Casimir bounds for Ni₉ as a gyroelongated square pyramid

All 9 sites are Ni²⁺ (s = 1). H = Σ J Sᵢ·Sⱼ over 20 bonds (model values, cm⁻¹):
J = 20 on 1–2, 1–4, 1–9, 2–3, 2–9, 3–4, 3–7, 4–5, 5–6, 6–7
J = 4 on 1–5, 1–6, 2–6, 2–7, 3–8, 3–9, 4–8, 4–9, 5–8, 7–8
Bound E₀, the lowest of its 19,683 energies, by splitting H into solvable pieces.

Bounds are rounded outwards (lower ones down, upper ones up). Gaps, the slack and its shares come from the printed numbers.

If H is a sum of pieces, E₀ is at least the sum of their lowest eigenvalues. S(A) sums the spins on the sites A, so S(A)² = Σ s(s+1) + 2Σ Sᵢ·Sⱼ. Two such spins of sizes a and b, coupled to c (written a ⊗ b → c), have S(A)·S(B) = [c(c+1) − a(a+1) − b(b+1)]/2. Images are under (1 2)(3 4)(5 7).

Minimizing each bond, E₀ ≥ −10×20×1×(1 + 1) − 10×4×1×(1 + 1) = −480. That would need S₁·S(2,4,5,6,9) = −5×2 = −10, below its minimum −6.

A star is a site with some of its neighbours. A linear program shares the couplings among stars:
  4 S₃·S(2,4,7,8,9) ≥ −4×1×(5 + 1) = −24; likewise S₄·S(1,3,5,8,9)
  4 S₅·S(1,4,6,8) ≥ −4×1×(4 + 1) = −20; likewise S₇·S(2,3,6,8)
  10 S₁·S(2,4,9) ≥ −10×1×(3 + 1) = −40; likewise S₂·S(1,3,9)
  6 S₃·S(2,4,7) ≥ −6×1×(3 + 1) = −24; likewise S₄·S(1,3,5)
  4 S₆·S(1,5,7) ≥ −4×1×(3 + 1) = −16; likewise S₆·S(2,5,7)
  6 S₅·S(4,6) ≥ −6×1×(2 + 1) = −18; likewise S₇·S(3,6)
  2 S₆·S(5,7) ≥ −2×1×(2 + 1) = −6
  10 S₉·S(1,2) ≥ −10×1×(2 + 1) = −30
Pairs in several pieces get their full J: 2×10 = 20 on 1–2, 1–9; 10 + 6 + 4 = 20 on 1–4; 2×6 + 2×4 = 20 on 3–4, 3–7; 6 + 3×4 + 2 = 20 on 5–6 (and pairs equivalent by symmetry). So E₀ ≥ −2×24 − 2×20 − 2×40 − 2×24 − 2×16 − 2×18 − 6 − 30 = −320. No weights do better: ⟨Sᵢ·Sⱼ⟩ = −1.5 on 1–2, 1–9, 2–9, 3–4, 3–7, 4–5, 5–6, 6–7; −1 on 1–4, 1–5, 1–6, 2–3, 2–6, 2–7, 3–8, 3–9, 4–8, 4–9, 5–8, 7–8 obeys all such inequalities at this energy. But it makes S(1,2,9)² = 6 + 2×(−3×1.5) = −3, below its minimum 0.

Adding triangles:
  10 S₃·S(2,4,7) ≥ −10×1×(3 + 1) = −40; likewise S₄·S(1,3,5)
  2 S(1,2,6)² ≥ 0
  8 S(1,2,9)² ≥ 0
  2 S(1,4,5)² ≥ 0; likewise S(2,3,7)²
  2 S(1,4,9)² ≥ 0; likewise S(2,3,9)²
  2 S₃·S(2,7) ≥ −2×1×(2 + 1) = −6; likewise S₄·S(1,5)
  2 S(3,7,8)² ≥ 0; likewise S(4,5,8)²
  20 S₆·S(5,7) ≥ −20×1×(2 + 1) = −60
Pairs in several pieces get their full J: 16 + 4 = 20 on 1–2, 1–9; 10 + 2×4 + 2 = 20 on 1–4, 3–7; 2×10 = 20 on 3–4 (and pairs equivalent by symmetry). Subtract the squares' s(s+1) terms, 66×2 = 132. So E₀ ≥ −2×40 − 2×6 − 60 − 132 = −284. Bicliques such as S(1,3)·S(2,4,9) gain nothing.

Any state's mean energy bounds E₀ from above. A collinear state with 2, 4, 5, 7 down frustrates 1–6, 1–9, 2–7, 3–8, 3–9, 4–5 and gives −8×20 − 6×4 + 4×4 + 2×20 = −128. In a coupled state Sᵢ acts as gᵢS(A) (projection theorem), with g = 1 at first. Joining A to B adds the energy K times the product S(A)·S(B), where K = Σ J gᵢgⱼ over the bonds between them:
  Align S(1,3) to 2: g = 1/2.
  Align S(5,7) to 2: g = 1/2.
  Align S(6,8) to 2: g = 1/2.
  S(1,3) with S₄, 2 ⊗ 1 → 1: product (2 − 6 − 2)/2 = −3, K = 2×20×(1/2) = 20, energy −60; g scales by (6 − 3)/2 = 3/2 and −1/2.
  S(1,3,4) with S₉, 1 ⊗ 1 → 1: product (2 − 2 − 2)/2 = −1, K = 20×(3/4) + 4×(3/4) + 4×(−1/2) = 16, energy −16; g scales by 1/2 and 1/2.
  S(1,3,4,9) with S₂, 1 ⊗ 1 → 0: product (0 − 2 − 2)/2 = −2, K = 2×20×(3/8) + 20×(1/2) = 25, energy −50.
  S(5,7) with S(6,8), 2 ⊗ 2 → 0: product (0 − 6 − 6)/2 = −6, K = 2×20×(1/2)×(1/2) + 2×4×(1/2)×(1/2) = 12, energy −72.
So E₀ ≤ −60 − 16 − 50 − 72 = −198, with S = 0.

method | certified E₀ | relative gap to −217.33
20 bonds | ≥ −480.00 | 121%
+ 159 stars | ≥ −320.00 | 47%
+ 12 triangles | ≥ −284.00 | 31%
+ 20 bicliques | ≥ −284.00 | 31%
+ mixtures of S(A)², S(B)², S(A)·S(B) (0.3 s) | ≥ −235.30 | 8.3%
SDP, ⟨O†O⟩ ≥ 0 for O linear in the spins (21 moments, <0.1 s) | ≥ −298.05 | 37%
SDP, O quadratic (372 moments, 0.2 s) | ≥ −223.55 | 2.9%
collinear | ≤ −128.00 | 41%
coupled | ≤ −198.00 | 8.9%
diagonalization (blocks ≤ 750, 0.6 s) | −217.34 to −217.33 | 0

Uncertified ⟨Sᵢ·Sⱼ⟩, averaged over images, in the ground state (coupled state in brackets): −0.666 (−0.750) on 1–2, −1.228 (−1.125) on 1–4, 0.625 (0.000) on 1–5, −0.260 (0.000) on 1–6, −0.936 (−0.875) on 1–9, −0.942 (−1.500) on 3–4, −1.206 (0.000) on 3–7, 0.142 (0.000) on 3–8, 0.217 (−0.125) on 3–9, −1.304 (−1.500) on 5–6, −0.500 (−1.500) on 5–8. The last split's slack, −217.33 + 284 = 66.67, divides among its pieces by how far their means in that state (from unrounded correlations) exceed their minima:
piece | mean | minimum | share with images
10 S₃·S(2,4,7) | −33.8 | −40 | 19%
2 S(3,7,8)² | 5.7 | 0 | 17%
2 S(1,4,5)² | 4.8 | 0 | 14%
2 S(1,4,9)² | 4.2 | 0 | 13%
20 S₆·S(5,7) | −52.2 | −60 | 12%
8 S(1,2,9)² | 7.4 | 0 | 11%
2 S(1,2,6)² | 7.3 | 0 | 11%
2 S₃·S(2,7) | −4.9 | −6 | 3%

Diagonalization finds S = 1 for the ground state, not the coupled state's 0. It puts other total spins, led by 0, above −213.82, so at least 3.51 cm⁻¹ higher.